Bounds on the lowest ²Σ⁺ and ⁴Σ⁺ levels of LiHeH₂⁴⁺ (line, R = 1.25 bohr)

Three electrons move in the continuum around fixed nuclei: Li, He, H(1) and H(2) lie on a line in that order, with spacing R, where R = 1.25. In atomic units Ĥ = h₁ + h₂ + h₃ + 1/r₁₂ + 1/r₁₃ + 1/r₂₃, with h = −∇²/2 − 3/r_Li − 2/r_He − 1/r_H(1) − 1/r_H(2). Energies omit the nuclear repulsion, 1/1.25 + 2/1.25 + 6/1.25 + 2/2.5 + 3/2.5 + 3/3.75 = 10. The point group is C∞v, of whose rotations about the z axis only multiples of 45° are used to sort the states. In each of the sectors ²Σ⁺ (totally symmetric) and ⁴Σ⁺, the levels are E₀ ≤ E₁ ≤ …, with each multiplet counted once. Enclose E₀.

Bounds are rounded outwards (lower ones and ρ down, upper ones up). Percentage gaps come from the printed numbers.

The simplest bound unites the centres. With the hydrogen-like g_A = −∇²/2 − 7/r_A, h = (3/7)g_Li + (2/7)g_He + (1/7)g_H(1) + (1/7)g_H(2), so dropping the repulsion and filling each g's shells gives at least −55.125 for doublets (1s² 2s) and −36.75 for quartets (1s 2s 2p). The states of h below −1.16 are counted by the eigenvalues above 1 of its Birman–Schwinger kernel. Expanding that in 2024 Sturmians, with a bound on the rest, shows that eigenvalue number 30 is at most 0.98, so there are only 29: 11×σ + 5×π + 3×δ + φ. Gaussian orbitals |i⟩ approximate those, and 2×π + 4×σ more allow for correlation. Bounds on their residuals prove h ≥ Σ eᵢ|i⟩⟨i| − 1.16(1 − P), where P projects on all 37. These are the main ones used below, with their radius about the centre of charge, their mean inverse distance from each kind of centre (which shows where they sit) and their e:

orbital | √⟨r²⟩ | ⟨1/r_Li⟩ | ⟨1/r_He⟩ | ⟨1/r_H(1)⟩ | ⟨1/r_H(2)⟩ | e
1σ | 1.26 | 2.79 | 0.98 | 0.44 | 0.28 | −6.889
2σ | 0.897 | 1.08 | 2.04 | 0.81 | 0.40 | −5.179
3σ | 1.71 | 0.52 | 0.82 | 1.36 | 0.83 | −3.417
1π | 1.52 | 0.82 | 0.82 | 0.51 | 0.32 | −3.193
4σ | 2.2 | 0.80 | 0.59 | 0.40 | 0.29 | −2.629
5σ | 2.3 | 0.63 | 0.69 | 0.64 | 0.72 | −2.390
6σ | 2.5 | 0.55 | 0.62 | 0.52 | 0.66 | −2.142
1δ | 2.3 | 0.49 | 0.52 | 0.42 | 0.30 | −1.939
1φ | 3.3 | 0.33 | 0.35 | 0.31 | 0.26 | −1.279

Without repulsion a configuration has its bare energy, the sum of its e. Bazley's projection restores part of the repulsion: by Cauchy–Schwarz, 1/r₁₂ is at least the operator that is (Q r₁₂ Q)⁻¹ on a set Q of orbital pairs and 0 elsewhere. One use of it is to split Ĥ into pairs, as half the sum of hᵢ + hⱼ + 2/rᵢⱼ. Each term is then above −10.654 (³Σ⁺) as a triplet and −11.217 (¹Σ⁺) as a singlet. That gives (3/4)(−10.654 − 11.217) ≥ −16.404 for doublets, which have on average 3/2 pairs of each kind, and (3/2)(−10.654) ≥ −15.981 for quartets, whose three pairs are all triplets. With the three projected repulsions kept together, a state with an electron outside P is only known to lie above the other two electrons' bound plus that electron's −1.16. That is a ceiling on the bounds, at −12.360 − 1.16 = −13.520 for doublets and −11.342 − 1.16 = −12.502 for quartets. With all pairs in Q, the sectors with the lowest bounds are:

sector | lowest configuration | bare | configurations | E₀ ≥
²Σ⁺ | (1σ)² 2σ | −6.889 − 6.889 − 5.179 = −18.957 | 2197 | −15.941
²Π | (1σ)² 1π | −6.889 − 6.889 − 3.193 = −16.971 | 2852 | −14.236
²Δ | (1σ)² 1δ | −6.889 − 6.889 − 1.939 = −15.717 | 2054 | ceiling
²Φ | (1σ)² 1φ | −6.889 − 6.889 − 1.279 = −15.057 | 1356 | ceiling
⁴Σ⁺ | 1σ 2σ 3σ | −6.889 − 5.179 − 3.417 = −15.485 | 899 | −13.748
⁴Π | 1σ 2σ 1π | −6.889 − 5.179 − 3.193 = −15.261 | 1339 | −13.233
⁴Δ | 1σ 2σ 1δ | −6.889 − 5.179 − 1.939 = −14.007 | 937 | ceiling
⁴Φ | 1σ 2σ 1φ | −6.889 − 5.179 − 1.279 = −13.347 | 621 | ceiling
⁴Σ⁻ | 1σ (1π)² | −6.889 − 3.193 − 3.193 = −13.275 | 609 | ceiling

The next bare energies in ²Σ⁺ are 1σ (2σ)² at −17.247, (1σ)² 3σ at −17.195 and (1σ)² 4σ at −16.407. The next bare energies in ⁴Σ⁺ are 1σ 2σ 4σ at −14.697, 1σ 2σ 5σ at −14.458 and 1σ 2σ 6σ at −14.210. With Q limited to pairs of the lowest orbitals (56 s in all), the ceiling and the first two levels' bounds are:

orbitals | ²Σ⁺ ceiling | E₀ ≥ | E₁ ≥ | ⁴Σ⁺ ceiling | E₀ ≥ | E₁ ≥
2 | −13.659 | −16.197 | −15.917 | −12.560 | −14.818 | −14.030
3 | −13.656 | −16.169 | −15.126 | −12.543 | −14.013 | −13.851
5 | −13.651 | −16.164 | −15.121 | −12.543 | −14.013 | −13.851
7 | −13.625 | −16.123 | −14.973 | −12.532 | −13.816 | −13.515
12 | −13.617 | −16.103 | −14.957 | −12.529 | −13.807 | −13.081
18 | −13.608 | −16.091 | −14.945 | −12.527 | −13.798 | −12.970
29 | −13.603 | −16.077 | −14.934 | −12.522 | −13.787 | −12.962
34 | −13.578 | −16.037 | −14.903 | −12.519 | −13.779 | −12.950
37 | −13.520 | −15.941 | −14.827 | −12.502 | −13.748 | −12.917

For a normalized ψ of K symmetrized correlated Gaussians, λ = ⟨Ĥ⟩ is an upper bound and r = (Ĥ − λ)ψ is the residual. If λ < ρ ≤ E₁, then (Ĥ − E₀)(Ĥ − ρ) ≥ 0, which gives Temple's E₀ ≥ λ − ‖r‖²/(ρ − λ). Even with half its kinetic energy, h is certified to stay above −13.1. So with T the electrons' kinetic energy and any s > 0, Ĥ + c ≥ (T + s)/2 for c = 39.3 + s/2. Dividing the product by Ĥ + c discounts the residual's short wavelengths, and gives the weighted bound E₀ ≥ λ − μ(ρ + c)/(ρ − λ) for a certified μ ≥ 2⟨r|(T + s)⁻¹|r⟩. Both norms are rounded up far enough to cover the rounding of λ.

²Σ⁺ has ρ = −14.827, s = 10 and c = 44.3:

K | λ | ‖r‖² | μ | Temple's bound | weighted bound | seconds
4 | −15.479 | 30.9 | 0.303 | −62.9 | −29.176 | 0.3
8 | −15.622 | 26.3 | 0.205 | −48.8 | −23.222 | 0.8
16 | −15.710 | 20.8 | 0.102 | −39.3 | −19.115 | 2.0
32 | −15.752 | 14.2 | 0.0394 | −31.2 | −17.008 | 4.8
64 | −15.769 | 7.26 | 0.0119 | −23.48 | −16.142 | 17
128 | −15.7738 | 3.86 | 0.00322 | −19.86 | −15.8741 | 60
256 | −15.7750 | 2.07 | 0.000678 | −17.96 | −15.7961 | 230

In the last row ρ − λ = 0.9480, so the weighted bound subtracts 0.000678·29.473/0.9480 ≤ 0.0211.

⁴Σ⁺ has ρ = −12.917, s = 10 and c = 44.3:

K | λ | ‖r‖² | μ | Temple's bound | weighted bound | seconds
4 | −13.475 | 23.6 | 0.242 | −55.8 | −27.086 | 0.3
8 | −13.592 | 19.1 | 0.140 | −41.9 | −20.102 | 0.7
16 | −13.664 | 14.5 | 0.0750 | −33.1 | −16.815 | 1.8
32 | −13.698 | 9.35 | 0.0267 | −25.7 | −14.771 | 4.9
64 | −13.710 | 5.62 | 0.00933 | −20.80 | −14.080 | 16
128 | −13.7148 | 2.85 | 0.00245 | −17.29 | −13.8112 | 56
256 | −13.7157 | 1.62 | 0.000526 | −15.75 | −13.7364 | 230

In the last row ρ − λ = 0.7987, so the weighted bound subtracts 0.000526·31.383/0.7987 ≤ 0.0207.

Here are the lower bounds together. In brackets is each one's gap to the best upper bound, relative to the ionization energy (the ion's ground energy, from a separate trial function, less this level's upper bound: −12.264 + 15.775 = 3.511 for ²Σ⁺) and the mean electron repulsion (1.670 for ⁴Σ⁺).

method | ²Σ⁺ | ⁴Σ⁺
united centres | −55.125 (1121%) | −36.75 (1379%)
bare | −18.957 (91%) | −15.485 (106%)
pairs | −16.404 (18%) | −15.981 (136%)
Bazley, 37 orbitals | −15.941 (4.7%) | −13.748 (1.9%)
Temple | −17.96 (62%) | −15.75 (122%)
weighted | −15.7961 (0.60%) | −13.7364 (1.2%)
E₀ ∈ | [−15.7961, −15.7750] | [−13.7364, −13.7157]

⁴Σ⁺ − ²Σ⁺ is in [2.0386, 2.0804], and the first row whose bound on ⁴Σ⁺ proves that order is "bare". Adding 10 for the centres puts ²Σ⁺ above −5.797, at least 3.425 above separated ground-state Li⁺ + He⁺ + H⁺ + H⁺ (at most −(3 − 5/16)² − 2 ≤ −9.222, by a screened 1s² trial function). Adding 10 for the centres puts ⁴Σ⁺ above −3.737, at least 3.263 above separated ground-state Li²⁺ + He⁺ + H + H⁺ (−9/2 − 2 − 1/2 = −7). The lowest doublet is ²Σ⁺, as the same methods give ²Π ≥ −14.236 and at least −13.520 in every other sector. The lowest quartet is ⁴Σ⁺, as the same methods give ⁴Π ≥ −13.233 and at least −12.502 in every other sector. The last trial functions have these means, which are not bounds (Σ runs over the electrons or their pairs, and equivalent centres are averaged):

state | kinetic energy | r₁₂ | Σ1/rᵢⱼ | Σ1/r_Li | Σ1/r_He | Σ1/r_H(1) | Σ1/r_H(2)
²Σ⁺ | 9.414 | 1.43 | 2.903 | 5.885 | 3.767 | 1.874 | 1.031
⁴Σ⁺ | 8.797 | 2.21 | 1.670 | 4.244 | 3.642 | 2.469 | 1.696